Bounds on the spin states of a dimer of σ-, π- and δ-bonded ions with nine electrons

The cluster has eight orbitals and nine electrons, with model parameters in eV:
- ions A and B: orbitals σ, π, π′ and δ at ε = 0, with σ raised by 1; U = 3, J = 0.7
Each atom has Σ εᵢnᵢ + U Σ nᵢ↑nᵢ↓, plus Kanamori's (U − 5J/2)nᵢnⱼ − 2J Sᵢ·Sⱼ + J(c†ᵢ↑c†ᵢ↓cⱼ↓cⱼ↑ + h.c.) for each pair of its orbitals. The hopping −t Σσ (c†ᵢσ cⱼσ + h.c.) has t = 2 for A(σ)–B(σ); t = 1 for A(π)–B(π) and A(π′)–B(π′); t = 0.25 for A(δ)–B(δ).

E(S) is this finite model's lowest energy with total spin S, measured from 20.6 eV, the rounded minimum without hopping. Which spin is lowest, and how much of the Hilbert space does a proof need?

Bounds are rounded outwards (lower ones down, upper ones up, after a tiny safety margin that can shift even round values). Unless stated otherwise, differences and percentages come from the printed numbers.

Write n(s) for an atom with n electrons and spin s. The atomic multiplets used below are
- A and B: 3(3/2) at 2.7 and 3.7; 3(1/2) at 4.8 and 5.8; 4(2) at 6.4; 4(1) at 8.679, 9.2 and 10.6; 4(0) at 10.079 and 10.6; 5(3/2) at 14.2 and 15.2; 5(1/2) at 16.3 and 17.3; 6(1) at 22.9 and 23.9

Sort the states of spin S into classes by the multiplet on each atom, merging classes that differ by a symmetry of the bond pattern. If a state's parts have lengths xₖ, then ⟨H⟩ ≥ Σ fₖxₖ² − 2Σ τₖₗxₖxₗ, where fₖ is class k's atomic energy and τₖₗ, for l < k, is the norm of the hopping between two classes. So this comparison matrix's lowest eigenvalue bounds E(S) from below. H also conserves the parity of the electron count in each of {A(σ), B(σ)}, {A(π), B(π)}, {A(π′), B(π′)} and {A(δ), B(δ)}, so each parity sector can have its own matrix, and E(S) is at least the least of their bounds. Numerically a lowest state lies in (even, even, even, odd) for S = 1/2 and (odd, even, even, even) for S = 7/2. There the matrix has 56 classes for S = 1/2 and one class for S = 7/2, of which the table lists the main ones. Hopping within a class lowers f by the amount shown.

class | A B | f | τ to earlier rows, S = 1/2 | τ to earlier rows, S = 7/2 | x² at the bound, S = 1/2 | true weight
1 | 5(3/2) 4(2) | 0 | 0.0625 within | no such state | 0.144 | 0.467
2 | 5(3/2) 4(2) | 1 | no such state | 2.00 within | – | –
3 | 5(3/2) 4(1) | 2.8 | 1.14 to 1, 0.257 within | no such state | 0.115 | 0.091
4 | 5(3/2) 4(1) | 3.279 | 2.13 to 1, 0.551 to 3, 0.00753 within | no such state | 0.069 | 0.116
5 | 5(3/2) 4(1) | 4.2 | 1.12 to 1, 0.239 to 3, 0.0417 within | no such state | 0.044 | 0.037
6 | 5(1/2) 4(1) | 4.9 | 1.17 to 3, 1.56 to 4, 0.858 to 5, 0.490 within | no such state | 0.120 | 0.048
7 | 5(1/2) 4(1) | 5.379 | 2.20 to 3, 0.107 to 4, 0.779 to 6, 0.0349 within | no such state | 0.045 | 0.021
8 | 6(1) 3(3/2) | 22.9 + 3.7 − 20.6 = 6 | 1.58 to 1, 0.339 to 3, 0.0589 to 5, 1.21 to 6 | no such state | 0.035 | 0.043
9 | 6(1) 3(3/2) | 23.9 + 2.7 − 20.6 = 6 | 2.24 to 1, 0.577 to 3, 0.0795 to 4, 1.63 to 6, 1.12 to 7 | no such state | 0.040 | 0.059
10 | 5(1/2) 4(0) | 6.3 | 1.13 to 6, 1.35 to 7, 0.892 within | no such state | 0.034 | 0.008
11 | 5(1/2) 4(1) | 6.3 | 1.17 to 3, 0.589 to 5, 0.356 to 6, 0.833 to 8, 0.869 to 10, 0.210 within | no such state | 0.039 | 0.005
12 | 5(1/2) 4(0) | 6.779 | 2.34 to 6, 0.102 to 7, 1.35 to 10, 0.0811 within | no such state | 0.026 | 0.007
13 | 6(1) 3(1/2) | 22.9 + 5.8 − 20.6 = 8.1 | 1.66 to 3, 0.833 to 5, 0.503 to 6, 1.23 to 10, 0.297 to 11 | no such state | 0.027 | 0.007
14 | 6(1) 3(1/2) | 23.9 + 4.8 − 20.6 = 8.1 | 2.31 to 3, 1.12 to 4, 0.816 to 6, 0.368 to 7, 1.41 to 10, 1.07 to 12 | no such state | 0.030 | 0.016
the rest | … | … | … | … | 0.232 | 0.075

With their entries unrounded, the whole matrices' lowest eigenvalues are at least −5.301 and −1.001. Next, keep all states below a cut in f. Alone they give an upper bound. Keeping their coupling to the rest, whose own block is replaced by floors from its comparison matrix, gives a lower bound. For S = 1/2 the cuts keep 6, 62, 580, 1842 and 2312 of 2352 states. The last row is a verified diagonalization, and the others took 61 s in all.

method | E(1/2) | E(3/2) | E(5/2) | E(7/2)
classes by charge alone | ≥ −4.566 | ≥ −3.904 | ≥ −2.834 | ≥ −1.001
classes by multiplet | ≥ −5.806 | ≥ −5.687 | ≥ −3.585 | ≥ −1.001
classes by multiplet and parity | ≥ −5.301 | ≥ −5.162 | ≥ −3.383 | ≥ −1.001
cut at 1 eV | [−5.301, −0.249] | [−5.162, −0.499] | [−3.383, −0.749] | [−1.001, −0.999]
cut at 3 eV | [−5.301, −0.690] | [−5.162, −0.830] | [−2.552, −0.934] | [−1.001, −0.999]
cut at 6 eV | [−4.968, −1.864] | [−3.829, −1.871] | [−2.500, −1.684] | [−1.001, −0.999]
cut at 10 eV | [−3.356, −3.137] | [−3.044, −2.993] | [−2.500, −2.499] | [−1.001, −0.999]
cut at 16 eV | [−3.279, −3.274] | [−3.044, −3.043] | [−2.500, −2.499] | [−1.001, −0.999]
all states | [−3.2790, −3.2789] | [−3.0439, −3.0438] | [−2.4996, −2.4995] | [−1.0001, −0.9999]

For S = 1/2 the multiplet bound in the sector shown misses the last row's upper end by 2.0221 eV, or 62% of |E(1/2)|, which measures the gain from hopping. Making the true state's couplings between classes all negative accounts for 12% of the unrounded slack; that part is interference around loops of classes. Finer classes needn't help: for S = 1/2, 3/2 and 5/2, splitting the charge classes by multiplet lowers the bound. The ground state is a doublet, and the quartet is 235.0 to 235.2 meV higher. Given its upper bound, the rows down to the cut at 10 eV already exclude the other spins shown. Successive intervals from S = 1/2 are in the ratio 1 : 2.32 : 6.38, where a Heisenberg coupling gives 1 : 5/3 : 7/3 and pure double exchange gives equal ones.

With every hopping scaled, the bound by multiplet and parity and a numerical eigenvector give these brackets.

factor | E(1/2) | E(3/2) | E(5/2) | E(7/2) | width/|E(1/2)|
0.25 | [−0.281, −0.265] | [−0.314, −0.290] | [−0.306, −0.286] | [−0.25001, −0.24999] | 6.0%
0.5 | [−1.127, −0.918] | [−1.220, −0.915] | [−0.980, −0.794] | [−0.50001, −0.49999] | 23%
1.5 | [−10.725, −6.586] | [−9.891, −5.908] | [−6.233, −4.712] | [−2.00001, −1.99999] | 63%
2 | [−16.379, −10.287] | [−14.764, −9.092] | [−9.184, −7.083] | [−3.00001, −2.99999] | 59%